Density-matrix bounds for formyl cyanide (NCCHO) along its umbrella motion at C1, (6e, 6o)

The model geometry is planar Cs, with these bond lengths in Å: C1–O 1.19; C1–C2 1.45; C2–N 1.14; C1–H 1.12. Angles: C1–C2–N 180°, O–C1–C2 127°, H–C1–C2 110°. The three bonds of C1 make equal angles θ with a plane through it, and are tilted rigidly, at fixed azimuths, to θ = 0°, 10°, 15°, 20°, 25°, 30° and 40°. At each point H is the Coulomb Hamiltonian of 6 electrons in the 6 natural orbitals of a singlet CASSCF/cc-pVDZ solution, with 11 inner orbitals kept full. This finite model is defined by its integrals in double precision, and its lower bounds say nothing about the continuum.

Orbitals at 10° (main atomic weights):
1: π(C2–N); C2 2p 46%, N 2p 43%
2: π(C2–N); N 2p 53%, C2 2p 46%
3: π(C1–O); O 2p 56%, C1 2p 30%
4: π*(C1–O); C1 2p 41%, O 2p 35%
5: π*(C2–N); C2 2p 51%, N 2p 46%
6: π*(C1–C2, C2–N); C2 2p 45%, N 2p 34%

E(θ) is H's lowest singlet eigenvalue, in millihartree (mEh) from −205.588 hartree. The correlation energy will mean its depth below the restricted Hartree–Fock solution of H that is reached from Φ, the closed-shell determinant of these orbitals with most weight in that state. How do the lower bounds hold up along this path, and do MP2 or coupled cluster fall below them?

Energy bounds are rounded outwards (lower ones down, upper ones up), and MP2, CCSD and CCSD(T) energies towards E. The bounds' gaps, and the percentages that follow, come from the printed numbers.

⟨H⟩ is linear in the one- and two-electron density matrices (the moments), so its minimum under conditions that every state obeys is a lower bound, here certified in interval arithmetic. The minimizing moments are called the optimum. With annihilators a, occupations n = a†a and their total N, ⟨B†B⟩ ≥ 0 for any linear combination B of monomials aa (D), a†a† (Q) or a†a (G). For aaa (T1) or a†aa (T2), the three-electron terms cancel in ⟨B†B + BB†⟩ ≥ 0. The moments are spin-invariant, and obey the sum rules ⟨X(N − 6)⟩ = ⟨XS_z⟩ = 0 for X = 1 or a†a.

Full CI gives the trial state Ψ, which is numerically exact, so the gaps below are the lower bounds' own slack.
θ | natural occupations | weight of Φ | correlation energy | E ≤
0° | 1.94 1.94 1.91 0.10 0.06 0.05 | 0.90 | 119 | −135.038
10° | 1.94 1.94 1.90 0.10 0.06 0.05 | 0.90 | 123 | −122.435
15° | 1.94 1.94 1.89 0.11 0.06 0.05 | 0.89 | 126 | −105.975
20° | 1.94 1.94 1.88 0.13 0.06 0.06 | 0.88 | 130 | −81.879
25° | 1.94 1.94 1.86 0.14 0.06 0.06 | 0.88 | 134 | −49.101
30° | 1.94 1.94 1.85 0.16 0.06 0.06 | 0.87 | 137 | −6.070
40° | 1.94 1.94 1.84 0.16 0.06 0.06 | 0.87 | 135 | 119.508

Lower bounds, with each gap as a share of the correlation energy:
θ | DQ | DQG | DQG+T1 | DQG+T1+T2
0° | −425 (244%) | −138.77 (3.1%) | −137.22 (1.8%) | −135.827 (0.66%)
10° | −415 (238%) | −126.12 (3.0%) | −124.59 (1.8%) | −123.220 (0.64%)
15° | −401 (234%) | −109.65 (2.9%) | −108.11 (1.7%) | −106.755 (0.62%)
20° | −376 (226%) | −85.57 (2.8%) | −84.00 (1.6%) | −82.653 (0.60%)
25° | −335 (213%) | −52.88 (2.8%) | −51.22 (1.6%) | −49.868 (0.57%)
30° | −280 (200%) | −10.05 (2.9%) | −8.21 (1.6%) | −6.828 (0.55%)
40° | −142 (194%) | 114.26 (3.9%) | 117.11 (1.8%) | 118.763 (0.55%)
mean seconds | 0.1 | 0.2 | 0.4 | 2.0

Next is the DQG optimum, uncertified. An eigenvalue is the least value of a condition's mean square over B with coefficients of norm 1 (– if above −10⁻⁵).
θ | DQG gap | largest difference from Ψ's occupations | T1 eigenvalue | T2 eigenvalue | gap closed by T1
0° | 3.732 | 0.0059 | −0.0045 | −0.0076 | 42%
10° | 3.685 | 0.0057 | −0.0047 | −0.0079 | 42%
15° | 3.675 | 0.0056 | −0.0050 | −0.0083 | 42%
20° | 3.691 | 0.0057 | −0.0055 | −0.0090 | 43%
25° | 3.779 | 0.0060 | −0.0064 | −0.010 | 44%
30° | 3.98 | 0.0067 | −0.0078 | −0.013 | 46%
40° | 5.248 | 0.0083 | −0.012 | −0.018 | 54%

At 10°, Ψ has the leading weights |222000⟩ 0.895, |220200⟩ 0.033, |202020⟩ 0.015 (digits are occupations of that point's natural orbitals, in order). The DQG optimum violates T1, for example on orbitals 1, 2 [π(C2–N)], 3 [π(C1–O)] and 5 [π*(C2–N)]. Take B₁ = a₅↑a₃↑a₁↑ and B₂ = a₅↑a₃↑a₂↑ (braces are anticommutators).
rounded mean of | Ψ | DQG
{B₁†, B₁} = n₁↑n₃↑n₅↑ + (1−n₁↑)(1−n₃↑)(1−n₅↑) = 1 − n₁↑ − n₃↑ − n₅↑ + n₁↑n₃↑ + n₁↑n₅↑ + n₃↑n₅↑ | 0.0234 | 0.0271
{B₂†, B₂} = n₂↑n₃↑n₅↑ + (1−n₂↑)(1−n₃↑)(1−n₅↑) | 0.0020 | −0.0004
{B₁†, B₂} = [n₃↑n₅↑ − (1−n₃↑)(1−n₅↑)]a†₁↑a₂↑ = −(1 − n₃↑ − n₅↑)a†₁↑a₂↑ | 0.0048 | 0.0064
The last column's −0.0004 for B₂ is already impossible, and the cross term makes it worse. For B = B₁ − 3B₂, ⟨B†B + BB†⟩ = 0.0271 − 9×0.0004 − 6×0.0064 = −0.0149, against 0.0126 in Ψ. Alone, this 2×2 block gives E ≥ −126.10, closing 0.5% of the gap.

That optimum also violates T2, for example on orbitals 1, 2 [π(C2–N)], 4 [π*(C1–O)] and 5 [π*(C2–N)]. Take B₁ = a†₄↓a₅↑a₁↑ and B₂ = a†₄↓a₅↑a₂↑.
rounded mean of | Ψ | DQG
{B₁†, B₁} = n₁↑(1−n₄↓)n₅↑ + (1−n₁↑)n₄↓(1−n₅↑) = n₄↓ − n₁↑n₄↓ + n₁↑n₅↑ − n₄↓n₅↑ | 0.0279 | 0.0283
{B₂†, B₂} = n₂↑(1−n₄↓)n₅↑ + (1−n₂↑)n₄↓(1−n₅↑) | 0.0022 | 0.0001
{B₁†, B₂} = [(1−n₄↓)n₅↑ − n₄↓(1−n₅↑)]a†₁↑a₂↑ = −(n₄↓ − n₅↑)a†₁↑a₂↑ | 0.0056 | 0.0064
In the last column the cross term's size exceeds the Cauchy–Schwarz limit √(0.0283×0.0001) = 0.0017. For B = B₁ − 3B₂, ⟨B†B + BB†⟩ = 0.0283 + 9×0.0001 − 6×0.0064 = −0.0092, against 0.0141 in Ψ. Alone, this 2×2 block gains next to nothing.

At 40°, where the DQG gap is largest in mEh, Ψ has the leading weights |222000⟩ 0.868, |220200⟩ 0.070, |112011⟩ 0.0079. The DQG optimum violates T1, for example on orbitals 1, 2 [π(C2–N)], 3 [π(C1–O)] and 5 [π*(C2–N)]. Take B₁ = a₅↑a₃↑a₂↑ and B₂ = a₅↑a₃↑a₁↑.
rounded mean of | Ψ | DQG
{B₁†, B₁} = n₂↑n₃↑n₅↑ + (1−n₂↑)(1−n₃↑)(1−n₅↑) = 1 − n₂↑ − n₃↑ − n₅↑ + n₂↑n₃↑ + n₂↑n₅↑ + n₃↑n₅↑ | 0.015 | 0.012
{B₂†, B₂} = n₁↑n₃↑n₅↑ + (1−n₁↑)(1−n₃↑)(1−n₅↑) | 0.008 | 0.005
{B₁†, B₂} = [n₃↑n₅↑ − (1−n₃↑)(1−n₅↑)]a†₂↑a₁↑ = −(1 − n₃↑ − n₅↑)a†₂↑a₁↑ | −0.010 | −0.013
In the last column the cross term's size exceeds the Cauchy–Schwarz limit √(0.012×0.005) = 0.008. For B = B₁ + B₂, ⟨B†B + BB†⟩ = 0.012 + 0.005 − 2×0.013 = −0.009, against 0.003 in Ψ. Alone, this 2×2 block gives E ≥ 114.32, closing 1.1% of the gap.

That optimum also violates T2, for example on orbitals 1 [π(C2–N)], 4 [π*(C1–O)] and 5, 6 [π*(C2–N)]. Take B₁ = a†₄↓a₆↑a₁↑ and B₂ = a†₄↓a₅↑a₁↑.
rounded mean of | Ψ | DQG
{B₁†, B₁} = n₁↑(1−n₄↓)n₆↑ + (1−n₁↑)n₄↓(1−n₆↑) = n₄↓ − n₁↑n₄↓ + n₁↑n₆↑ − n₄↓n₆↑ | 0.0147 | 0.0187
{B₂†, B₂} = n₁↑(1−n₄↓)n₅↑ + (1−n₁↑)n₄↓(1−n₅↑) | 0.0103 | 0.0054
{B₁†, B₂} = [n₁↑(1−n₄↓) − (1−n₁↑)n₄↓]a†₆↑a₅↑ = (n₁↑ − n₄↓)a†₆↑a₅↑ | −0.0095 | −0.0136
In the last column the cross term's size exceeds the Cauchy–Schwarz limit √(0.0187×0.0054) = 0.0100. For B = B₁ + 2B₂, ⟨B†B + BB†⟩ = 0.0187 + 4×0.0054 − 4×0.0136 = −0.0141, against 0.0179 in Ψ. Alone, this 2×2 block gives E ≥ 114.29, closing 0.6% of the gap.

MP2, CCSD (iterated from the CISD amplitudes) and CCSD(T) are floating-point values for the same H, on the restricted Hartree–Fock solution that Φ relaxes to.
θ | HOMO–LUMO gap (hartree) | MP2 | CCSD | CCSD(T)
0° | 0.64 | −106.1 | −133.89 | −134.13
10° | 0.63 | −91.8 | −121.30 | −121.53
15° | 0.61 | −73.4 | −104.84 | −105.08
20° | 0.59 | −46.9 | −80.74 | −81.00
25° | 0.56 | −11.7 | −47.94 | −48.23
30° | 0.54 | 33.4 | −4.87 | −5.21
40° | 0.50 | 159.4 | 120.94 | 120.35
All the values shown lie above the upper bounds, and so above E.

One point's lower bound and another's upper bound enclose E(40°) − E(0°), which the trial energies put at 254.546.
conditions | at least | at most | width over that
DQG | 114.26 − (−135.038) = 249.298 | 119.508 − (−138.77) = 258.278 | 3.5%
DQG+T1 | 117.11 − (−135.038) = 252.148 | 119.508 − (−137.22) = 256.728 | 1.8%
DQG+T1+T2 | 118.763 − (−135.038) = 253.801 | 119.508 − (−135.827) = 255.335 | 0.60%
DQG proves that 0° is the lowest of these points in this orbital space, whereas DQ cannot rule out 10°, 15°, 20°, 25°, 30° or 40°.